3 to 31 fermions held together by a power-law potential in two dimensions

N identical fermions move in the two-dimensional continuum at zero total momentum, with H = Σpᵢ²/2m + Σv(rᵢⱼ) over all pairs and v(r) = r^(3/2). Units are ħ = m = 1. They have two spin states. Bound the bottom E of the spectrum when these hold 2 + 1, 6 + 1, 5 + 5 or 18 + 13 particles.

Bounds are rounded outwards (lower ones down, upper ones up), with each boson energy in the summary rounded up. Gaps come from the printed numbers.

Pairs. At zero total momentum H is the sum over pairs of ap² + v with a = 2/N (Hall–Post), so an even pair is above that operator's lowest even level, and an odd pair above its lowest odd one. Even pairs outnumber odd ones by at most Σ(column − row) over the Young diagram whose columns are the spin populations.
Stars. H is also half the sum, over each choice of a central particle, of the others moving independently around it in ap² + v with a = 1/(N − 1) (Lévy-Leblond). They must fill its levels by Pauli's rule. Let Fₙ be the sum of the lowest n states; labels such as 1p count the levels within a partial wave. A spin state with n particles then contributes [(N − n)Fₙ + nFₙ₋₁]/2.
Upper bounds come from determinants of oscillator orbitals, the lowest being exp(−r²/2s), filled in the order x, y, xx, xy, …. With Q quanta, their internal kinetic energy is (Q + (N − 1))/2s, and their potential energy is a sum of Talmi integrals Iₖ, the means of v in the densities r²ᵏ exp(−r²/2s). As v is concave in r², any tangent α + λr² lies above it, and that solvable problem bounds E from the same side (envelope theory).

N = 2 + 1. At a = 2/3 the even and odd levels are at least 1.583 and 2.936. The diagram gives 0, so on average at least 1.5 of the 3 pairs are odd, and E ≥ 1.5 × 1.583 + 1.5 × 2.936 ≥ 6.778. At a = 1/2 the lowest states are at or above 1.400 (1s) and 2.595 (1p ×2), so E ≥ 0.5 F₂ + 2 F₁ = 0.5 × 3.995 + 2 × 1.400 ≥ 4.797. The determinant has Q = 1 and ⟨H⟩ = 1.5/s + (3/2)I₀ + (3/2)I₁. At s = 0.516, I₀, I₁, … ≈ 0.9410, 1.647, so ⟨H⟩ ≈ 2.907 + 3.882 and E ≤ 6.789. The tangent at r = 1.22 has α ≈ 0.3369 and λ ≈ 0.6790, so E ≤ 3α + 3√(6λ) ≤ 7.066.

N = 6 + 1. At a = 2/7 the even and odd levels are at least 1.101 and 2.042. The diagram gives −14, so on average at least 17.5 of the 21 pairs are odd, and E ≥ 3.5 × 1.101 + 17.5 × 2.042 ≥ 39.58. At a = 1/6 the lowest states are at or above 0.874 (1s), 1.620 (1p ×2), 2.265 (2s) and 2.313 (1d ×2), so E ≥ 0.5 F₆ + 3 F₅ + 3 F₁ = 0.5 × 11.005 + 3 × 8.692 + 3 × 0.874 ≥ 34.20. The determinant has Q = 8 and ⟨H⟩ = 7/s + 3I₀ + 17I₁ − 8I₂ + 9I₃. At s = 0.337, I₀, I₁, … ≈ 0.68366, 1.1964, 1.6451, 2.0563, so ⟨H⟩ ≈ 20.77 + 27.74 and E ≤ 48.51. The tangent at r = 1.23 has α ≈ 0.3410 and λ ≈ 0.6763, so E ≤ 21α + 14√(14λ) ≤ 50.24.

N = 5 + 5. At a = 1/5 the even and odd levels are at least 0.945 and 1.752. The diagram gives −15, so at least 30 of the 45 pairs are odd, and E ≥ 15 × 0.945 + 30 × 1.752 ≥ 66.73. At a = 1/9 the lowest states are at or above 0.734 (1s), 1.362 (1p ×2), 1.904 (2s) and 1.944 (1d ×2), so E ≥ 5 F₅ + 5 F₄ = 5 × 7.306 + 5 × 5.362 ≥ 63.34. The determinant has Q = 12 and ⟨H⟩ = 10.5/s + (681/64)I₀ + (399/16)I₁ − (117/32)I₂ + (159/16)I₃ + (201/64)I₄. At s = 0.275, I₀, I₁, … ≈ 0.5870, 1.027, 1.412, 1.766, 2.097, so ⟨H⟩ ≈ 38.18 + 50.83 and E ≤ 89.01. The tangent at r = 1.11 has α ≈ 0.2924 and λ ≈ 0.7119, so E ≤ 45α + 21√(20λ) ≤ 92.40.

N = 18 + 13. At a = 2/31 the even and odd levels are at least 0.582 and 1.079. The diagram gives −218, so on average at least 341.5 of the 465 pairs are odd, and E ≥ 123.5 × 0.582 + 341.5 × 1.079 ≥ 440.3. At a = 1/30 the lowest states are at or above 0.438 (1s), 0.813 (1p ×2), 1.136 (2s), 1.160 (1d ×2), 1.461 (2p ×2), 1.491 (1f ×2), 1.763 (3s), 1.779 (2d ×2), 1.811 (1g ×2), 2.066 (3p ×2) and 2.088 (2f ×2), so E ≥ 6.5 F₁₈ + 9 F₁₇ + 9 F₁₃ + 6.5 F₁₂ = 6.5 × 26.587 + 9 × 24.499 + 9 × 16.745 + 6.5 × 14.966 ≥ 641.2. The determinant has Q = 87 and ⟨H⟩ ≈ 58.5/s + 2026.3 s^(3/4). At s = 0.155, ⟨H⟩ ≈ 377.4 + 500.6 and E ≤ 878.0. The tangent at r = 1.08 has α ≈ 0.2806 and λ ≈ 0.7217, so E ≤ 465α + 117√(62λ) ≤ 913.2.

Summary. The first bound puts every pair in the even level. The gap is between the best lower bound and the upper one, relative to the trial state's kinetic energy.
N | no Pauli rule | parity | stars | upper bound | gap
2 + 1 | 4.749 | 6.778 | 4.797 | 6.789 | 0.38% (parity)
6 + 1 | 23.12 | 39.58 | 34.20 | 48.51 | 43% (parity)
5 + 5 | 42.52 | 66.73 | 63.34 | 89.01 | 58% (parity)
18 + 13 | 270.6 | 440.3 | 641.2 | 878.0 | 63% (stars)
Subtracting the energy of a Gaussian state of as many bosons proves that antisymmetry costs at least 6.778 − 4.757 = 2.021 for N = 3, 39.58 − 23.16 = 16.42 for N = 7, 66.73 − 42.59 = 24.14 for N = 10 and 641.2 − 271.0 = 370.2 for N = 31.